Random pinning in a harmonic triangular lattice: the zero-point energy

Atoms of mass 1 on the infinite triangular lattice have one displacement x each. A site has 6 neighbours. A bond costs ½K(x_i − x_j)², with K = 1, and each site has a tether ½x². Independently, with probability 3/4, each tether is removed.
Bound the quantum ground-state energy per atom, e, with ħ = 1.

Bounds and ranges, including those in percent, are rounded outwards (lower ends down, upper ends up). Gaps and other percentages come from the printed bounds.

Let ξ = 1 or 0 be the factor on a tether's stiffness, so that ξ_k = ⟨ξᵏ⟩ = 1/4 for every k ≥ 1. With D the force-constant matrix in mass-weighted coordinates, e = ½ tr √D per atom. This is 1.295791 to 1.295792 if every ξ = 1, and 1.185221 to 1.185242 if every ξ = 0. It is jointly concave in the ξ's and, as a trace norm, jointly convex in their square roots. By Jensen's inequality, the uniform crystal with ξ = 1/4 gives e ≤ 1.2149, and that with ξ = 1/16 = ⟨√ξ⟩² gives e ≥ 1.1928. Raising one ξ lowers D^(−1/2), and with it the slope of e in any other, so e is also concave in the probability. Two pure domains thus give e ≥ 1/4 × 1.295791 + 3/4 × 1.185221 ≥ 1.2128.

At most μ₀ = 1 mode per atom can have ω > 0. The moments μ_k = tr Dᵏ per atom are sums over closed walks on the atoms. Staying has the weight (6 + ξ)/m, and stepping along a bond −K/m. Using one tether j times brings a factor ξ_j:
μ₁ = 6 + ξ₁ = 25/4
μ₂ = 42 + 12ξ₁ + ξ₂ = 181/4
μ₃ = 312 + 126ξ₁ + 18ξ₂ + ξ₃ = 1393/4
μ₄ = 2394 + 1248ξ₁ + 240ξ₂ + 12ξ₁² + 24ξ₃ + ξ₄ = 2773

Now 2e sums ω over the modes, and μ_k sums ω²ᵏ. By Hölder's inequality, e ≤ ½√(μ₀μ₁) ≤ 1.2500 and e ≥ ½√(μ₁³/μ₂) ≥ 1.1613. Polynomials that are nonnegative for ω ≥ 0 and have no odd power beyond ω, summed over the modes, do better:
(ω − 1.5)²(ω − 3)²(ω² + 9ω + 24.75) = ω⁶ − 27ω⁴ + 379.6875ω² − 820.125ω + 501.1875 ≥ 0, so 1640.25e ≤ 501.1875μ₀ + 379.6875μ₁ − 27μ₂ + μ₃, or e ≤ 1.2198.
ω(ω − 2)²(ω − 3)²(31ω³ + 310ω² + 1111ω + 1500) = 31ω⁸ − 842ω⁶ + 8623ω⁴ − 50004ω² + 54000ω ≥ 0, so 108000e ≥ 50004μ₁ − 8623μ₂ + 842μ₃ − 31μ₄, or e ≥ 1.1999.

Such polynomials with n double roots need the moments up to μ_2n, and the best roots are Gauss nodes. The moments are exact, from an expansion in the fluctuations of ξ with the listed number of terms.
n | μ_2n/μ_(2n−1) | terms | e ≥ | e ≤ | gap/upper bound | seconds from n − 1 to n
2 | 7.96 | 32 | 1.2015 | 1.2182 | 1.4% | 0.002
3 | 8.28 | 116 | 1.2093 | 1.2149 | 0.46% | 0.002
4 | 8.46 | 398 | 1.21185 | 1.21408 | 0.18% | 0.003
5 | 8.60 | 1310 | 1.21283 | 1.21385 | 0.084% | 0.006
6 | 8.70 | 4235 | 1.21327 | 1.21377 | 0.041% | 0.02
8 | 8.85 | 42206 | 1.213586 | 1.213717 | 0.011% | 0.2
10 | 8.96 | 405927 | 1.213670 | 1.213708 | 0.0031% | 3
12 | 9.04 | 3818973 | 1.213694 | 1.213706 | 0.00099% | 39
In all, 1.213694 ≤ e ≤ 1.213706.

The random mixture lies 0.067% to 0.070% above two pure domains. At other probabilities, with n = 11:
probability | μ₁ | μ₂ | e ≥ | e ≤ | excess over domains
0.1 | 6.9 | 53.7 | 1.285011 | 1.285012 | 0.021% to 0.022%
0.25 | 6.75 | 51.75 | 1.268764 | 1.268765 | 0.048% to 0.049%
0.5 | 6.5 | 48.5 | 1.241436 | 1.241440 | 0.074% to 0.076%
0.9 | 6.1 | 43.3 | 1.196696 | 1.196775 | 0.033% to 0.042%